Frustrating spins 2 and 7/2 on a triangle with a dangling site

Site 1 has spin s = 2; sites 2, 3, 4 have spin s = 7/2. H = Σ J Sᵢ·Sⱼ over 4 bonds:
J = 3 on 1–2, 2–3
J = 2 on 3–4
J = x on 1–3
As x rises from 0, bound the first point x* at which the ground state's total spin changes.

Bounds are rounded outwards (lower ones down, upper ones up), and the intercepts and slopes of the states' lines are rounded up. Percentages come from the printed bounds.

Write H = A + xB. For x ≤ 0, Lieb–Mattis applies to the sublattices {1,3} and {2,4}, of spins 2 + 7/2 = 11/2 and 2×7/2 = 7, so S = 3/2. Let E be the lowest energy with S = 3/2, and F that of the other 12 sectors. Certified diagonalization (<0.1 s) gives, at x = 0:
S | multiplets | energy ≥ | slope ⟨B⟩ ≤
1/2 | 10 | −83.580 | 6.768
3/2 | 20 | −95.007 | 6.877
5/2 | 27 | −91.136 | 6.521
7/2 | 31 | −85.390 | 6.177
9/2 | 32 | −77.510 | 5.942
The 8 sectors left out have energy ≥ −67.257.

Split B into solvable pieces:
  S₁·S₃ ≥ −2×(7/2 + 1) = −9
So B ≥ −9. By Weyl, F ≥ −91.136 − 9x while E's state at x = 0 gives E ≤ −95.006 + 6.877x, so x* ≥ 3.87/15.877 ≥ 0.243.

E and F are concave, so they lie above their chords and below their states' lines ⟨A⟩ + x⟨B⟩. The spin holds while one of E's lines is under F's chords, and has changed once one of F's lines is under E's chords. A coarse scan first finds the spin changed at x = 3, so start there.
x = 3: E ≥ −75.404 with line −90.961 + 5.186x, and F ≥ −79.205 (S = 7/2) with line −70.992 − 2.737x.
  −95.006 + 6.877x minus F's chord is −3.87 at 0 and 4.83 at 3, so x* ≥ 3×3.87/8.7 ≥ 1.33.
  −70.992 − 2.737x minus E's chord is 24.015 at 0 and −3.799 at 3, so x* ≤ 3×24.015/27.814 ≤ 2.60.
x = 2: E ≥ −81.484 with line −94.55 + 6.534x, and F ≥ −80.532 (S = 5/2) with line −86.326 + 2.898x.
  [0, 2] is safe: at worst, at 2, −81.482 < −80.532.
  −94.55 + 6.534x minus F's chord is −0.95 at 2 and 4.257 at 3, so x* ≥ 2 + 1×0.95/5.207 ≥ 2.18.
  −86.326 + 2.898x minus E's chord is 0.954 at 2 and −2.228 at 3, so x* ≤ 2 + 1×0.954/3.182 ≤ 2.30.
x = 2.35: E ≥ −79.231 with line −94.084 + 6.321x, and F ≥ −79.691 (S = 5/2) with line −84.262 + 1.946x.
  −94.084 + 6.321x minus F's chord is −0.91 at 2 and 0.46135 at 2.35, so x* ≥ 2 + 0.35×0.91/1.37135 ≥ 2.232.
  −84.262 + 1.946x minus E's chord is 1.114 at 2 and −0.4579 at 2.35, so x* ≤ 2 + 0.35×1.114/1.5719 ≤ 2.249.
x = 2.24: E ≥ −79.9304 with line −94.2696 + 6.4015x, and F ≥ −79.9198 (S = 5/2) with line −84.8894 + 2.2187x.
  [2, 2.24] is safe: at worst, at 2.24, −79.930 < −79.920.
  −94.2696 + 6.4015x minus F's chord is −0.01044 at 2.24 and 0.464925 at 2.35, so x* ≥ 2.24 + 0.11×0.01044/0.475365 ≥ 2.2424.
  −84.8894 + 2.2187x minus E's chord is 0.010888 at 2.24 and −0.444455 at 2.35, so x* ≤ 2.24 + 0.11×0.010888/0.455343 ≤ 2.2427.

So 2.2424 ≤ x* ≤ 2.2427. The width is 0.013% of the lower end, and Weyl's bound reached 11% of that end. To first order in x, S = 5/2 would cross at (−91.136 + 95.007)/(6.877 − 6.521) ≈ 10.9. Classical spins start to cant near 1.91. Further diagonalization finds a ground state with S = 5/2 at x = 2.25; S = 7/2 at x = 3 and 4; S = 9/2 at x = 6; S = 11/2 at x = 10 and 20.